Using the spin of an open shell in a 2-RDM bound: 5 electrons in 6 orbitals of the radical [Li][AsH] with its Li–As–H angle at 180°

The radical AsHLi (SMILES [Li][AsH]), with its Li–As–H angle set to 180°. Bond lengths in Å: Li–As 2.36; As–H 1.57. We keep 5 electrons in 6 atom-centred combinations of ROHF/def2-SVP orbitals of the doublet, and freeze the other 32. They are 1 = sp(Li→As), 2 = s(As), 3 = sp(As→H), 4 = s(H), 5 = p(As), 6 = p(Li).

H = Σ h_pq E_pq + ½ Σ (pq|rs)(E_pq E_rs − δ_qr E_ps), where E_pq = a_p†a_q + b_p†b_q, and a and b annihilate up and down electrons. Our bounds are for this finite model, defined by these rounded integrals, with h_pq = h_qp, (pq|rs) = (qp|rs) = (rs|pq) and all others zero. Repulsion integrals under 3 were replaced by their mean field. All energies are in millihartree.
h11 = −969, h22 = −1911, h33 = −1718, h44 = −1584, h55 = −1576, h66 = −771, h12 = −268, h13 = −13, h14 = −62, h23 = −167, h24 = −57, h34 = −270, h56 = −33
(11|11) = 248, (11|22) = 264, (11|33) = 227, (11|44) = 173, (11|55) = 234, (11|66) = 228, (22|22) = 522, (22|33) = 399, (22|44) = 253, (22|55) = 401, (22|66) = 205, (33|33) = 477, (33|44) = 384, (33|55) = 375, (33|66) = 171, (44|44) = 799, (44|55) = 275, (44|66) = 125, (55|55) = 392, (55|66) = 182, (66|66) = 269
(12|12) = 5, (13|13) = 16, (15|15) = 14, (16|16) = 33, (23|23) = 47, (24|24) = 5, (25|25) = 69, (34|34) = 12, (35|35) = 36, (36|36) = 3, (56|56) = 3
(11|12) = 11, (11|13) = −22, (11|23) = −20, (11|24) = 10, (11|34) = −7, (11|56) = 6, (22|12) = 13, (22|13) = −8, (22|23) = −30, (22|24) = 23, (22|34) = −16, (22|56) = −4, (33|12) = 13, (33|13) = 23, (33|23) = 45, (33|24) = 3, (33|34) = 13, (33|56) = −9, (44|12) = 6, (44|13) = 40, (44|14) = −22, (44|23) = 43, (44|24) = −19, (44|34) = 7, (44|56) = −6, (55|12) = 14, (55|13) = 9, (55|23) = 15, (55|24) = 6, (55|34) = −3, (55|56) = −4, (66|13) = −24, (66|23) = −17, (66|24) = 8, (66|34) = −6
(12|13) = −3, (12|23) = −3, (13|23) = 18, (13|24) = −5, (13|34) = 6, (13|56) = −4, (15|16) = 13, (15|25) = 19, (15|35) = 10, (15|36) = −4, (16|25) = 16, (16|26) = −3, (16|36) = −8, (23|24) = −11, (23|34) = 10, (23|56) = −6, (25|26) = −5, (25|35) = 22, (25|36) = −8, (26|35) = −4, (35|36) = −4

How cheaply can we narrow the window on the energy E of the lowest doublet, and how much comes from its spin alone? The variational 2-RDM (two-electron reduced density matrix) lower bound, or bootstrap, is a semidefinite program. Its unknowns are the one- and two-body moments (expectation values), and it minimizes ⟨H⟩ under conditions that the true state meets. The moments that it finds, the minimizer, need not be those of any state. They can be taken real, and averaged over spin rotations and the changes of orbitals' signs that leave H unchanged. For an open shell, averaging over rotations makes the program smaller but the bound weaker. We start with the sum rules ⟨N⟩ = 5, ⟨E_pq N⟩ = 5⟨E_pq⟩ and ⟨S²⟩ = ¾, and with ⟨O†O⟩ ≥ 0 for every O that removes two electrons (the P condition), adds two (Q) or moves one (G). Our plan from the start is to take the state with Sz = S in place of the average over rotations. In the first step we compare that with some cheap conditions, and then we set a target for the gap. At each later step we try further conditions, going on to larger ones, up to a limit, if none gains much. We shortlist them by their results, and from that list keep the cheapest that meets the target, or else the cheapest that gains at least half as much as the best.

For orbital 1, say, α1 = a1†a1, β1 = b1†b1, α1′ = 1 − α1, n1 = E11, S1 is its spin, and s1 projects on single occupation. A configuration lists the number of electrons in each orbital. The upper bound comes from a trial state, here the lowest doublet eigenvector, at −5884.995. Its main configurations, with their weights rounded down, are 021110 35.3%, 111110 19.7%, 020210 11.4%, 022010 10.4%, 112010 6.5%, 110210 5.7%. Numbers are computed in floating point unless they are called proved. Proved bounds are rounded outwards. Unproved energies and gains can be off by 1 in their last digit, as we round them so that they add up. Working uses the printed numbers, an expectation value given without working uses the unrounded moments, and a 0 may be a small number rounded.

Step 1. P, Q and G give −5889.505, which leaves a gap of 4.510. We show a few of the moments, rounded, in units of 10⁻⁴. We mostly pick ones that differ a lot from the trial state's, or that a test below depends on.
moment | meaning | trial state | minimizer
S1·S5 | spin correlation of sp(Li→As) and p(As) | −44 | −81
S2·S5 | spin correlation of s(As) and p(As) | 45 | 86
S3·S4 | spin correlation of sp(As→H) and s(H) | −4581 | −4620
S3·S5 | spin correlation of sp(As→H) and p(As) | 273 | 440
S4·S5 | spin correlation of s(H) and p(As) | −298 | −428
E32 | an electron from s(As) to sp(As→H) | 241 | 235
E65 | an electron from p(As) to p(Li) | 2569 | 2628
Against the trial state, the minimizer changes the terms of H that move no electrons by −0.47. Among the others, it saves most on moving an electron from s(As) to sp(As→H) (−1.66), then an electron from p(As) to p(Li) (−0.77).

To find the numbered tests, we scan thousands of simple inequalities and equations at the minimizer, and pick a few that it breaks, favouring short ones with a large estimated gain.

Erdahl's T1 condition is ⟨O†O + OO†⟩ ≥ 0 for any sum O of products of three annihilators. The three-body terms cancel.
(1) This tests the amplitude for moving an electron from sp(Li→As) to s(H) with the T1 operators u = a3a4b5, v = a1a3b5 and w = b3a4a5, writing (u,v) for ⟨u†v + vu†⟩.
(u,u) = ⟨α3α4β5 + α3′α4′β5′⟩ = ⟨1 − α3 − α4 − β5 + α3α4 + α3β5 + α4β5⟩ = 10000 − 4986 − 5001 − 4615 + 8 + 2138 + 2465 = 9
(v,v) = ⟨α1α3β5 + α1′α3′β5′⟩ = ⟨1 − α1 − α3 − β5 + α1α3 + α1β5 + α3β5⟩ = 10000 − 2039 − 4986 − 4615 + 1078 + 992 + 2138 = 2568
(w,w) = ⟨β3α4α5 + β3′α4′α5′⟩ = ⟨1 − β3 − α4 − α5 + β3α4 + β3α5 + α4α5⟩ = 10000 − 4986 − 5001 − 4615 + 3088 + 2138 + 2180 = 2804
(u,v) = ⟨a4†a1 − a4†a1α3 − a4†a1β5⟩ = −197 − 25 − (−37) = −185
(u,w) = ⟨−a3†b5†b3a5⟩ = 293
(v,w) = 0
For O = 13u + v − w, (O,O) = 169(9) + 2568 + 2804 + 26(−185) − 26(293) − 2(0) = −5535, which is impossible. The trial state gives 2129.

Braces limit O to some orbitals. Three sets in braces give the orbitals for each of O's three factors. We can ask that a few orbitals have a positive reduced density matrix, with only the electron numbers and spins that the other orbitals can complete. Its higher moments are new unknowns, shared with any other condition on those orbitals. Three-positivity is ⟨O†O⟩ ≥ 0 for every O with terms of degree one and three, with the three-body moments as new unknowns.
A condition's cost is its number of Lagrange multipliers: one for an equation or inequality, and r(r + 1)/2 for each spin block with r rows, which makes 2034 for P, Q and G. Its least eigenvalue is that of its matrix at the current minimizer, in the moments' units, with a row for each distinct product of operators. Its gain is the rise in the bound when we add it and solve again. A density matrix has a row for each allowed state. Higher moments are chosen to make the least eigenvalue as large as possible, even where kept conditions share them.
Instead of averaging over rotations, we can take the member |ψ⟩ of the multiplet with Sz = S. Its up and down moments are then separate unknowns, the sum rules say that N↑ − 3, N↓ − 2 and S₊ = Σ a_p†b_p annihilate it, and each block has one change in Sz instead of one spin.
To search for good orbitals for a type of condition, we estimate the gains of many choices, solve with up to three of the most promising, and list the best. Other candidates may just take the orbitals of a numbered test. In all we solve with 12 conditions, and list 7.
condition | cost | least eigenvalue | gain
T1 on {3}{5}{1,4} | 13 | −57 | 0.474
T1 on {1,2,3,4} | 220 | −33 | 1.240
T1 on {1,3,4,5} | 220 | −69 | 0.659
density matrices of {1,3,4}, {2,3,4} and {3,4,5} | 312 | −5.8 | 1.595
T1 on {1,2,3}{2,4,5}{2,4,5} | 328 | −80 | 1.685
three-positivity on {2,3,4} | 1094 | −32 | 1.281
P, Q and G for Sz = S | 5772 | – | 2.682
Taking Sz = S gains most in this table, but we put a low cap on the others' cost. Adding all of T1 instead would gain 3.395 at a cost of 2695. As planned, we take Sz = S from now on, and the gap falls to 1.828. We set a target of 0.3.

Step 2.
moment | meaning | trial state | minimizer
s5 | p(As) singly occupied | 9266 | 9226
α5 − β5 | spin density of p(As) | 9234 | 9179
α6 − β6 | spin density of p(Li) | 731 | 776
S1·S5 | spin correlation of sp(Li→As) and p(As) | −44 | −69
E32 | an electron from s(As) to sp(As→H) | 241 | 251

T2 is like T1, but for products of a creator followed by two annihilators. The negative eigenvalues of the whole T1 matrix, over spin orbitals, add up to −452 in those units, with most weight on products of the orbitals 345 (9%), 234 (6%), 346 (5%) and 125 (4%). Those of T2 add up to −2461, led by 5†34 (3%), 2†34 (3%), 3†45 (3%) and 4†34 (3%).

(2) This tests the amplitude for moving two electrons from s(As) and sp(As→H) to p(As) and p(Li) with the T2 operators u = b5†a3a4, v = b5†a5a6 and w = b2†a4a6.
(u,u) = ⟨α3α4β5′ + α3′α4′β5⟩ = ⟨β5 + α3α4 − α3β5 − α4β5⟩ = 35 + 19 − 25 − 24 = 5
(v,v) = ⟨α5β5′α6 + α5′β5α6′⟩ = ⟨β5 − α5β5 + α5α6 − β5α6⟩ = 35 − 11 + 5 − 21 = 8
(w,w) = ⟨β2′α4α6 + β2α4′α6′⟩ = ⟨β2 − β2α4 − β2α6 + α4α6⟩ = 7924 − 3810 − 660 + 379 = 3833
(u,v) = ⟨a5†a6†a4a3⟩ = −1
(u,w) = ⟨a6†b5†b2a3⟩ = 185
(v,w) = ⟨−a4†b5†b2a5⟩ = −142
For O = 16u − 10v − w, (O,O) = 256(5) + 100(8) + 3833 − 320(−1) − 32(185) + 20(−142) = −2527, which is impossible. The trial state gives 5433.

(3) In a doublet, the spins of p(As) and p(Li) are correlated equally along every axis, since 3 S5z S6z − S5·S6 has spin 2, which can't couple ½ to ½.
⟨3 S5z S6z − S5·S6⟩ = ⟨½ α5α6 − ½ β5α6 − ½ α5β6 + a5†b6†b5a6 + ½ β5β6⟩ = ½(5) − ½(21) − ½(1) + 1 + ½(0) = −7.5, which is impossible.

Spin-resolved P, Q and G count only the part of O|ψ⟩ whose spin equals its Sz = M ≥ 0. With O′ = [S₊, O] and O″ = [S₊, O′], its squared norm is ⟨O†O⟩ − ⟨O′†O′⟩/(2M + 2) + ⟨O″†O″⟩/(2(2M + 2)(2M + 3)). The quadrupole sum rules say that all two-body operators of spin 2 have zero expectation in a doublet.
We solve with 13 conditions, and list 9.
condition | cost | least eigenvalue | gain
(2) with any coefficients | 6 | −7.5 | 0.025
T2 on {1,2} | 116 | 5.1 | 0.000
quadrupole sum rules | 120 | – | 0.185
density matrix of {2,3,4} | 218 | – | 0.532
T2 on {1,2,3}†{3,4}{3,4} | 252 | −8.0 | 0.067
T1 on {3,4}{1,2,3}{1,2,4} | 526 | −18 | 0.564
spin-resolved P | 786 | −7.8 | 0.101
spin-resolved Q | 786 | −4.5 | 0.018
spin-resolved G | 3294 | −23 | 0.455
We keep the density matrix of {2,3,4}, and the gap falls to 1.296.

Step 3.
moment | meaning | trial state | minimizer
s5 | p(As) singly occupied | 9266 | 9233
α5 − β5 | spin density of p(As) | 9234 | 9185
α6 − β6 | spin density of p(Li) | 731 | 767
S2·S4 | spin correlation of s(As) and s(H) | 52 | 71
E32 | an electron from s(As) to sp(As→H) | 241 | 250

The negative eigenvalues of T1 add up to −353, led by 345 (9%), 234 (6%), 346 (5%) and 123 (5%). Those of T2 add up to −1859, led by 3†45 (3%), 4†45 (3%), 3†35 (2%) and 4†35 (2%).

(4) This tests the amplitude for moving an electron from sp(As→H) to s(H) with the T2 operators u = b5†a5a6, v = b5†a3a4, w = b3†a4a6 and x = b2†a4a6.
(u,u) = ⟨α5β5′α6 + α5′β5α6′⟩ = ⟨β5 − α5β5 + α5α6 − β5α6⟩ = 7
(v,v) = ⟨α3α4β5′ + α3′α4′β5⟩ = ⟨β5 + α3α4 − α3β5 − α4β5⟩ = 11
(w,w) = ⟨β3′α4α6 + β3α4′α6′⟩ = ⟨β3 − β3α4 − β3α6 + α4α6⟩ = 1891
(x,x) = ⟨β2′α4α6 + β2α4′α6′⟩ = ⟨β2 − β2α4 − β2α6 + α4α6⟩ = 3834
(u,v) = ⟨a5†a6†a4a3⟩ = −2
(u,w) = ⟨−a4†b5†b3a5⟩ = −152
(u,x) = ⟨−a4†b5†b2a5⟩ = −136
(v,w) = ⟨a6†b5†b3a3⟩ = 21
(v,x) = ⟨a6†b5†b2a3⟩ = 158
(w,x) = ⟨b3†b2 − b3†b2α4 − b3†b2α6⟩ = 11
For O = 20u − 6v + 2w + x, (O,O) = 400(7) + 36(11) + 4(1891) + 3834 − 240(−2) + 80(−152) + 40(−136) − 24(21) − 12(158) + 4(11) = −4882, which is impossible. The trial state gives 2172. Mixing in 4882/7054 ≈ 69% of the trial state would repair it, so alone it can close at most that much of the gap.

(5) In a doublet, the spins of sp(As→H) and p(Li) are correlated equally along every axis, since S3·S6 − 3 S3z S6z has spin 2, which can't couple ½ to ½.
⟨S3·S6 − 3 S3z S6z⟩ = ⟨−½ α3α6 + ½ β3α6 + ½ α3β6 − a3†b6†b3a6 − ½ β3β6⟩ = −½(407) + ½(386) + ½(2) − (−3) − ½(1) = −7, which is impossible.

We solve with 13 conditions, and list 10.
condition | cost | least eigenvalue | gain
(4) alone | 1 | – | 0.031
(4) with any coefficients | 10 | −12 | 0.034
T2 on {1,2} | 116 | 5.6 | 0.000
quadrupole sum rules | 120 | – | 0.242
T2 on {3,4}†{5}{3,4} | 176 | −7.8 | 0.034
density matrix of {3,4,5} | 218 | – | 0.098
T1 on {3,4}{1,2,3}{1,2,4} | 526 | −13 | 0.295
spin-resolved Q | 786 | −4.0 | 0.012
spin-resolved P | 786 | −3.9 | 0.037
spin-resolved G | 3294 | −17 | 0.303
The last addition has raised the gain of the quadrupole sum rules from 0.185 to 0.242. We keep the quadrupole sum rules, and the gap falls to 1.054.

Step 4.
moment | meaning | trial state | minimizer
α5 − β5 | spin density of p(As) | 9234 | 9193
α6 − β6 | spin density of p(Li) | 731 | 761
S1·S3 | spin correlation of sp(Li→As) and sp(As→H) | 53 | 74
S2·S4 | spin correlation of s(As) and s(H) | 52 | 76
E32 | an electron from s(As) to sp(As→H) | 241 | 251
Against the trial state, the minimizer changes the terms of H that move no electrons by +0.55. Among the others, it saves most on moving an electron from s(As) to sp(As→H) (−0.69), then an electron from p(As) to p(Li) (−0.36), then an electron from sp(Li→As) to sp(As→H) (−0.24).

The negative eigenvalues of T1 add up to −247, led by 345 (10%), 234 (6%), 123 (5%) and 445 (4%). Those of T2 add up to −1274, led by 3†45 (3%), 4†45 (3%), 3†34 (2%) and 4†34 (2%).

T2′ extends T2 by letting each of its two squares add its own single annihilators, on any of the same orbitals, to O. A triangle inequality says that the probabilities of an occupation pattern on three spin orbitals and of its opposite have a nonnegative sum.
We solve with 18 conditions, and list 12.
condition | cost | least eigenvalue | gain
T2 on {1,2} | 116 | 6.6 | 0.000
density matrix of {1,2,3} | 218 | – | 0.075
T1 on {3,4}{1,2,4}{2,3,4} | 440 | −10 | 0.248
T1 on {1,2,3,4} | 620 | −11 | 0.288
T2 on {3,4}†{3,4}{5,6} | 672 | −4.8 | 0.016
spin-resolved Q | 786 | −1.9 | 0.017
spin-resolved P | 786 | −2.3 | 0.040
all triangle inequalities | 880 | 2.4 | 0.000
T2′ on {1,2,3,4}†{5}{3,4} | 1262 | −9.8 | 0.072
T2 on {1,2,3,4}†{5}{1,3,4} | 1488 | −12 | 0.103
T2′ on {3,4,5} | 1896 | −4.5 | 0.013
spin-resolved G | 3294 | −7.3 | 0.202
We keep T1 on {3,4}{1,2,4}{2,3,4}, and the gap falls to 0.806.

Step 5.
moment | meaning | trial state | minimizer
n6 | electrons in p(Li) | 734 | 765
α5 − β5 | spin density of p(As) | 9234 | 9199
α6 − β6 | spin density of p(Li) | 731 | 756
S2·S4 | spin correlation of s(As) and s(H) | 52 | 63
E32 | an electron from s(As) to sp(As→H) | 241 | 250

The negative eigenvalues of T1 add up to −192, led by 345 (13%), 126 (6%), 234 (5%) and 445 (5%). Those of T2 add up to −1000, led by 3†45 (3%), 4†45 (3%), 3†35 (2%) and 3†34 (2%).

We solve with 10 conditions, and list 7.
condition | cost | least eigenvalue | gain
T1 on {1,2,3,4} | 620 | −3.0 | 0.040
T2 on {1,2,3,4}†{5}{3,4} | 672 | −4.7 | 0.042
spin-resolved P | 786 | −2.4 | 0.056
spin-resolved Q | 786 | −1.3 | 0.006
T2 on {4,5,6} | 1422 | −0.19 | 0.000
T1 on {5,6}{1,2,3,4}{1,2,3,4} | 2136 | −12 | 0.390
spin-resolved G | 3294 | −5.9 | 0.165
The last addition has cut the gain of T1 on {1,2,3,4} from 0.288 to 0.040. We keep T1 on {5,6}{1,2,3,4}{1,2,3,4}, and the gap falls to 0.416.

Step 6.
moment | meaning | trial state | minimizer
n6 | electrons in p(Li) | 734 | 750
α5 − β5 | spin density of p(As) | 9234 | 9217
α6 − β6 | spin density of p(Li) | 731 | 742
S2·S4 | spin correlation of s(As) and s(H) | 52 | 57
E32 | an electron from s(As) to sp(As→H) | 241 | 246

The negative eigenvalues of T1 add up to −57, led by 255 (9%), 123 (9%), 556 (8%) and 234 (8%). Those of T2 add up to −356, led by 5†34 (3%), 4†13 (2%), 3†34 (2%) and 1†12 (2%).

We solve with 17 conditions, and list 12.
condition | cost | least eigenvalue | gain
density matrix of {1,2,3} | 218 | – | 0.046
T2 on {1,2,3,4}†{5,6}{5,6} | 440 | −1.1 | 0.003
spin-resolved Q | 786 | −0.94 | 0.011
spin-resolved P | 786 | −1.6 | 0.042
density matrices of {1,2,3}, {1,2,4}, {1,2,5} and {1,2,6} | 872 | – | 0.054
T2 on {1,2,3} | 1422 | 2.7 | 0.000
T1 on {1,2,3,4,5} | 2660 | −4.3 | 0.090
spin-resolved G | 3294 | −2.3 | 0.050
T2 on {1,2,3,4,5,6}†{2,5,6}{2,5,6} | 5598 | −2.2 | 0.011
T2 on {1,2,3,4} | 8432 | −4.2 | 0.129
all of T1 | 8610 | −7.1 | 0.240
T2 on {1,2,3,4,6}†{1,4}{2,3,4,5} | 13470 | −3.1 | 0.083
We keep T2 on {1,2,3,4}, and the gap falls to 0.287.

That meets the target. All three spin-resolved conditions and the quadrupole sum rules, in place of our additions, would leave 1.207. Leaving out each addition in turn would lose 0.016, 0.060, 0.022, 0.165 and 0.129. For comparison, P, Q and G for Sz = S would leave 0.232 with all of T1 at a cost of 8610, or 0.006 with all of T2′ at a cost of 109632.

For the conditions that we kept, the Lagrange multipliers write H as a constant plus terms with nonnegative expectation values (a sum-of-squares certificate, too long to print). Rounding them and the trial state, checking in exact arithmetic and rounding the result outwards proves −5885.282 ≤ E ≤ −5884.994.
Evaluating the certificate in the trial state shows where the remaining gap is, rounded so as to add up: 0.035 in P, 0.017 in Q, 0.072 in G, 0.014 in the density matrix of {2,3,4}, 0.016 in T1 on {3,4}{1,2,4}{2,3,4}, 0.054 in T1 on {5,6}{1,2,3,4}{1,2,3,4} and 0.079 in T2 on {1,2,3,4}. The other condition has under 0.001.